Delsarte–Yudin bounds for 36 particles on the sphere S³ with the flat-topped repulsion exp(−r⁴)

N = 36 classical particles lie on the unit sphere in ℝ⁴, and r is the chord between two. The energy E sums exp(−r⁴) over all 630 pairs, and E₀ is its minimum. Particles may coincide.

Bounds are rounded outwards (lower ones down, upper ones up). Gaps and the slack on the trial come from the printed bounds.

Write exp(−r⁴) as f(t), with t = x·y = 1 − r²/2. The zonal polynomials of S³ are P₁ = t, P₂ = (4t² − 1)/3, P₃ = 2t³ − t, P₄ = (16t⁴ − 12t² + 1)/5, P₅ = (16t⁵ − 16t³ + 3t)/3, … By the addition theorem, each structure factor S_k = 1 + (1/18) Σ_pairs P_k(t) is a sum of squares. For h = Σ c_k P_k,
E = 648 c₀ − 18 h(1) + Σ_pairs (f − h) + 18 Σ_(k≥1) c_k S_k,
so E₀ ≥ 648 c₀ − 18 h(1) if h ≤ f and c₁, c₂, … ≥ 0. Numerically f = 0.176 + 0.454 P₁ + 0.453 P₂ + 0.173 P₃ − 0.0856 P₄ − 0.138 P₅ − 0.0615 P₆ + … The negative P₄ term rules out h = f.

Linear programs find h, and interval arithmetic proves h ≤ f. The dual optimum (uncertified) gives a particle w partners at each contact point t, and its first negative S_k shows the least degree worth trying next.
degree | t (w) with w ≥ 0.01 | f(t) | lower bound | next S_k ≤ −0.002 (k ≤ 20) | seconds
1 | −0.029 (35) | 0.014 | 9.1 | S₂ = −11 | 0.05
2 | −1 (6.8), 0.206 (28.2) | 1×10⁻⁷, 0.08 | 40.7 | S₃ = −11 | 0.08
3 | −0.735 (9.2), 0.136 (23.2), 1 (2.6) | 6×10⁻⁶, 0.05, 1 | 67.88 | S₆ = −0.032 | 0.04
6 | −0.734 (9.2), 0.138 (23.2), 1 (2.6) | 6×10⁻⁶, 0.051, 1 | 67.88 | – | 0.06

The best of 300 descents puts the particles on 12 sites, to within r = 0.02: 1 site holding 4, 10 sites holding 3 and 1 site holding 2. Between sites t runs from −0.79 to 0.324. Its S_k start 0.016, 0.036, 0.083, 2.8, 7.7, 2.7. Its verified energy gives 67.88 ≤ E₀ ≤ 71.50. Random positions average 110.64, so the correlation energy (the amount that the upper bound saves) is 39.14. Relative to the correlation energy, the gap is 159% at degree 1, 79% at 2, 9.2% at 3 and 9.2% at 6.

A short certificate is exactly
h = 0.13252 + 0.3562 P₁ + 0.3575 P₂ + 0.1537 P₃,
with h ≤ f proved on 16 subintervals. It has h(1) = 0.99992 against f(1) = 1, so E₀ ≥ 67.87. Its slack on the trial is 3.63. From unrounded values, the S_k supply 15.6% of that, including S₁ (2.8%), S₂ (6.4%) and S₃ (6.4%). The table shares out the rest, assigning the trial's pairs to the nearest local minimum of f − h.
t | P₁, P₂, P₃ | f | h | pairs | share of slack
−0.735 | −0.735, 0.387, −0.059 | 0.00001 | −0.00003 | 215 | 20.1%
0.136 | 0.136, −0.309, −0.131 | 0.05049 | 0.05048 | 378 | 64.2%
1 | 1, 1, 1 | 1.00000 | 0.99992 | 37 | 0.1%

The same h gives E₀ ≥ 0.06626N² − 0.49996N for every N.
N | lower | trial's sites × occupancy | upper
34 | 59.59 | 10×3 + 2×2 | 62.79
35 | 63.66 | 11×3 + 1×2 | 66.83
36 | 67.87 | 1×4 + 10×3 + 1×2 | 71.50
37 | 72.21 | 1×4 + 11×3 | 75.79
38 | 76.68 | 2×4 + 10×3 | 80.63

Must particles come close? If all pairs have r ≥ r₀, h ≤ f is only needed there, and degree 20 gives E ≥ 68.37 for r₀ = 0.1, E ≥ 70.24 for r₀ = 0.2 and E ≥ 73.62 for r₀ = 0.3. The last exceeds the upper bound, so every ground state has a pair with r < 0.3.